⁵⁰Ca in the f7/2–p3/2–p1/2–f5/2 shell model with a surface delta force, spin 5

⁵⁰Ca is modelled as ten neutrons outside an inert ⁴⁰Ca core, in the finite basis of the orbits 0f7/2, 1p3/2, 1p1/2 and 0f5/2 at ε = 0, 2.1, 4 and 6.5 MeV. They interact only through the surface delta force −4πA δ(Ω₁₂), with all radial integrals set to 1 and A = 0.4 MeV. Bound E, the lowest of the 2,314 levels with spin I = 5.

Bounds are rounded outwards (lower ones down, upper ones up). Gaps come from the printed numbers, and each set of other percentages is rounded to sum to 100%, counting any unlisted rest.

Some diagonal elements of the interaction V, in MeV:
f7/2–f7/2, J = 0, 2, 4, 6: −1.60, −0.38, −0.19, −0.09
f7/2–p3/2, J = 2…5: −0.82, 0, −0.25, 0
f7/2–p1/2, J = 3, 4: 0, −0.36
p3/2–p3/2, J = 0, 2: −0.80, −0.16
p3/2–p1/2, J = 1, 2: 0, −0.32
p1/2–p1/2, J = 0: −0.40
Between J = 0 pairs in f7/2, p3/2, p1/2, f5/2, V ≈ [−1.60, −1.13, −0.80, −1.39; −1.13, −0.80, −0.57, −0.98; −0.80, −0.57, −0.40, −0.69; −1.39, −0.98, −0.69, −1.20].

Average over all determinants of (f7/2)⁸ (p3/2)². Pair counts times means of the unrounded V are 28·(−0.2286) for f7/2–f7/2, 16·(−0.2000) for f7/2–p3/2 and 1·(−0.2667) for p3/2–p3/2. With Σε = 4.2, this centroid, taken without regard to spin, is −5.67.

H is the sum over 45 pairs of V + (ε₁ + ε₂)/9, whose lowest eigenvalues are at least −3.472 (J = 0), −2.134 (J = 2), −1.058 (J = 4) and −0.228 (J = 6). So E ≥ 45·(−3.472) ≥ −156.24. By Yang's bound one pair state holds at most 10·12/(2·20) = 3 pairs, so filling the multiplets gives E ≥ 3·(−3.472) + 15·(−2.134) + 27·(−1.058) ≥ −71.00.

Minimizing ⟨H⟩ over two-body density matrices that obey necessary conditions gives a lower bound. Coupled to good angular momentum, the matrix has 94 entries, with ⟨I²⟩ = 30 (which fixes the spin only on average). D, Q and G require ⟨O†O⟩ ≥ 0 for O = aa, a†a† and a†a, and T1 and T2 require ⟨O†O + OO†⟩ ≥ 0 for a†a†a† and a†a†a, in blocks labelled by the rank of O. Where a row's optimum clearly violates a block not yet imposed, one is named.
conditions | blocks, largest size | E ≥ | gap | violated eigenvalue | time
D | 7, 8 | −82.49 | 1957% | G(1): −4.0 | 40 ms
DQ | 14, 8 | −82.37 | 1954% | G(1): −4.0 | 50 ms
DG | 15, 13 | −6.87 | 66% | Q(2): −0.10 | 80 ms
DQG | 22, 13 | −6.30 | 52% | T2(3/2): −0.064 | 90 ms
+T1 | 31, 28 | −5.90 | 42% | T2(5/2): −0.045 | 0.3 s
+T2 | 41, 89 | −5.42 | 30% | – | 2 s
From above, diagonalization (8,905 states, 0.8 s) gives −4.23. So −5.42 ≤ E ≤ −4.23 MeV, with the lower bound from the +T2 row, whose own certificate isn't printed. Gaps to that upper bound are shares of 4.00 MeV, the depth of V's lowest eigenvalue.

In the trial state, the DQG certificate's squares make up its gap of 2.07 MeV (G 87%, D 8%, Q 5%). Of its 8 G blocks, these matter most. Listed, from unrounded values, are the lowest eigenvalue at the DQ optimum, the MeV lost if the block is dropped, its squares' value in the trial state, and the main transitions in its leading square.
block | eigenvalue | loss | value | transitions
(1) | −4.00 | 4.6 | 0.21 | 70% f5/2→f7/2, 10% p1/2→p3/2, 10% f5/2→f5/2
(3) | −4.00 | 2.0 | 1.24 | 44% f7/2→f7/2, 26% p3/2→f7/2, 12% f5/2→f5/2
(2) | −4.00 | 0.87 | 0.20 | 53% f5/2→f7/2, 25% f5/2→p3/2, 7% p3/2→f7/2
(4) | −2.30 | 0.13 | 0.13 | 69% f5/2→f7/2, 20% f5/2→p3/2, 5% p1/2→f7/2

The orbits' occupations (uncertified), and the number of pairs in the fullest J = 0 state:
optimum | f7/2 | p3/2 | p1/2 | f5/2 | pairs
DQ | 4.00 | 2.00 | 1.00 | 3.00 | 25.71
DQG | 7.17 | 2.41 | 0.14 | 0.28 | 1.16
+T1 | 7.21 | 2.19 | 0.24 | 0.37 | 1.30
+T2 | 7.12 | 2.40 | 0.18 | 0.30 | 1.06
diagonalization | 6.89 | 2.90 | 0.10 | 0.10 | 0.76

The lowest level of each of these spins, with the same H, has these two lower bounds and upper bound:
I | DQG | +T2 | E ≤
0 | −7.90 | −7.53 | −7.49
1 | −7.83 | −7.54 | −4.44
2 | −7.64 | −7.28 | −6.57
3 | −7.33 | −6.84 | −4.28
4 | −6.88 | −6.22 | −4.46
5 | −6.30 | −5.42 | −4.23
6 | −5.57 | −4.44 | −2.19
These figures can't order I = 1 against I = 0. Above the I = 0 level, I = 2 lies at 0.21 to 0.96, I = 4 lies at 1.27 to 3.07 and I = 3 lies at 0.65 to 3.25 MeV, and I = 5 and 6 lie above it too.